The order of the low levels of Be₂H⁷⁺ (isosceles triangle with apex angle 120°, R = 0.5 bohr)

Two electrons move in the continuum around fixed nuclei: Be(1) and Be(2) are each a distance R from H, at an angle of 120°, where R = 0.5. In atomic units Ĥ = h₁ + h₂ + 1/r₁₂, with h = −∇²/2 − 4/r_Be(1) − 1/r_H − 4/r_Be(2). Energies omit the nuclear repulsion, 2·4/0.5 + 16/0.866 ≈ 34.48. The point group is C2v, with Be(1) at (0, 0.43, −0.03), H at (0, 0, 0.22) and Be(2) at (0, −0.43, −0.03). Levels are numbered 1¹A₁, 2¹A₁, … in each sector. How much of their order can be proved?

Bounds are rounded outwards (lower ones down, upper ones up). Gaps come from the printed numbers.

The states of h below −2.06 are counted by the eigenvalues above 1 of its Birman–Schwinger kernel. Expanding that in 1950 Sturmians, with a bound on the rest, shows that eigenvalue number 30 is at most 0.96, so there are only 29: 12×a₁ + 7×b₂ + 7×b₁ + 3×a₂. Gaussian orbitals |i⟩ approximate those, and 3×a₁ + 2×b₂ + a₂ + b₁ more allow for correlation. Bounds on their residuals prove h ≥ Σ eᵢ|i⟩⟨i| − 2.06(1 − P), where P projects on all 36. These are the main ones used below, with their radius about the centre of charge, their mean inverse distance from each kind of centre (which shows where they sit) and their e:

orbital | √⟨r²⟩ | ⟨1/r_Be(1)⟩ | ⟨1/r_H⟩ | e
1a₁ | 0.504 | 2.61 | 2.40 | −15.900
1b₂ | 0.599 | 2.83 | 1.82 | −13.022
2a₁ | 0.830 | 1.37 | 1.77 | −7.504
1b₁ | 0.861 | 1.31 | 1.42 | −7.264
3a₁ | 1.2 | 1.14 | 1.27 | −5.966
4a₁ | 1.0 | 1.42 | 1.24 | −5.605
2b₂ | 1.4 | 1.01 | 0.88 | −4.832
3b₂ | 1.2 | 1.03 | 1.00 | −4.646
1a₂ | 1.2 | 1.03 | 0.97 | −4.617

Without repulsion a configuration has its bare energy, the sum of its e. A state with an electron outside P is only known to lie above −15.900 − 2.06 = −17.960, a ceiling on every bound from these orbitals. Bazley's projection restores part of the repulsion: by Cauchy–Schwarz, 1/r₁₂ is at least the operator that is (Q r₁₂ Q)⁻¹ on a set Q of configurations and 0 elsewhere, so that replacement lowers every level. Here Q holds all 1296 products, and the true Ĥ in the same space gives upper bounds (35 s). Each gap is relative to the level's distance below the one-electron ion at −15.895.

level | leading configuration (uncertified) | its bare energy | lower | upper | gap
1¹A₁ | (1a₁)² 98% | −15.900 − 15.900 = −31.800 | −29.973 | −29.865 | 0.77%
1³B₂ | 1a₁ 1b₂ over 99% | −15.900 − 13.022 = −28.922 | −27.720 | −27.694 | 0.22%
1¹B₂ | 1a₁ 1b₂ 99% | −15.900 − 13.022 = −28.922 | −26.630 | −26.373 | 2.5%
2¹A₁ | (1b₂)² 96% | −13.022 − 13.022 = −26.044 | −24.282 | −24.097 | 2.3%
1³A₁ | 1a₁ 2a₁ 99% | −15.900 − 7.504 = −23.404 | −22.242 | −22.207 | 0.55%
3¹A₁ | 1a₁ 2a₁ 97% | −15.900 − 7.504 = −23.404 | −22.037 | −21.939 | 1.6%
1³B₁ | 1a₁ 1b₁ 99% | −15.900 − 7.264 = −23.164 | −22.029 | −21.995 | 0.56%
1¹B₁ | 1a₁ 1b₁ 98% | −15.900 − 7.264 = −23.164 | −21.856 | −21.769 | 1.5%
2³A₁ | 1a₁ 3a₁ 94% | −15.900 − 5.966 = −21.866 | −20.943 | −20.921 | 0.44%
4¹A₁ | 1a₁ 3a₁ 88% | −15.900 − 5.966 = −21.866 | −20.824 | −20.764 | 1.2%
3³A₁ | 1a₁ 4a₁ 94% | −15.900 − 5.605 = −21.505 | −20.441 | −20.374 | 1.5%
5¹A₁ | 1a₁ 4a₁ 86% | −15.900 − 5.605 = −21.505 | −20.316 | −20.146 | 4.0%
2³B₂ | 1a₁ 2b₂ 97% | −15.900 − 4.832 = −20.732 | −19.947 | −19.924 | 0.57%
2¹B₂ | 1a₁ 2b₂ 95% | −15.900 − 4.832 = −20.732 | −19.900 | −19.854 | 1.2%
3¹B₂ | 1a₁ 3b₂ 77% | −15.900 − 4.646 = −20.546 | −19.723 | −19.688 | 0.92%
3³B₂ | 1a₁ 3b₂ 87% | −15.900 − 4.646 = −20.546 | −19.692 | −19.652 | 1.1%
1¹A₂ | 1a₁ 1a₂ 84% | −15.900 − 4.617 = −20.517 | −19.673 | −19.636 | 0.99%
1³A₂ | 1a₁ 1a₂ 93% | −15.900 − 4.617 = −20.517 | −19.656 | −19.614 | 1.1%
4³B₂ | 1b₂ 2a₁ 88% | −13.022 − 7.504 = −20.526 | −19.335 | −19.294 | 1.2%

The same calculation puts every other level at −19.209 or above, so exactly 10·1 + 9·3 = 37 states lie lower, counting each level's spin and spatial degeneracy. The proved order is 1¹A₁ < 1³B₂ < 1¹B₂ < 2¹A₁ < 1³A₁ < {3¹A₁, 1³B₁} < 1¹B₁ < 2³A₁ < 4¹A₁ < 3³A₁ < 5¹A₁ < 2³B₂ < 2¹B₂ < {3¹B₂, 3³B₂, 1¹A₂, 1³A₂} < 4³B₂, with chains of overlapping enclosures in braces. Within braces, 3¹B₂ lies below 1¹A₂ and 1³A₂.

Separate Temple–Lehmann bounds with correlated Gaussians, listed only where they beat Bazley's and at least halve the gap, narrow 1¹A₁ to [−29.8706145, −29.8705917], 1³B₂ to [−27.6955976, −27.6955857] and 1¹B₂ to [−26.3907197, −26.3906983].

Where one configuration makes up at least half of both a triplet and a singlet of the same symmetry, the best of these enclosures test Hund's rule. The means are those of the pure configuration in each spin:

configuration | levels | ⟨r₁₂⟩ | ⟨1/r₁₂⟩ | singlet − triplet | lower level
1a₁ 1b₂ | 1³B₂, 1¹B₂ | 0.909, 0.508 | 1.23, 2.65 | [1.3048660, 1.3048993] | triplet
1a₁ 2a₁ | 1³A₁, 3¹A₁ | 0.955, 0.843 | 1.22, 1.54 | [0.170, 0.303] | triplet
1a₁ 1b₁ | 1³B₁, 1¹B₁ | 0.977, 0.874 | 1.19, 1.47 | [0.139, 0.260] | triplet
1a₁ 3a₁ | 2³A₁, 4¹A₁ | 1.20, 1.16 | 1.00, 1.23 | [0.097, 0.179] | triplet
1a₁ 4a₁ | 3³A₁, 5¹A₁ | 1.05, 1.03 | 1.13, 1.34 | [0.058, 0.295] | triplet
1a₁ 2b₂ | 2³B₂, 2¹B₂ | 1.43, 1.42 | 0.836, 0.940 | [0.024, 0.093] | triplet
1a₁ 3b₂ | 3³B₂, 3¹B₂ | 1.25, 1.24 | 0.959, 1.04 | [−0.071, 0.004] | undecided
1a₁ 1a₂ | 1³A₂, 1¹A₂ | 1.24, 1.23 | 0.960, 1.03 | [−0.059, 0.020] | undecided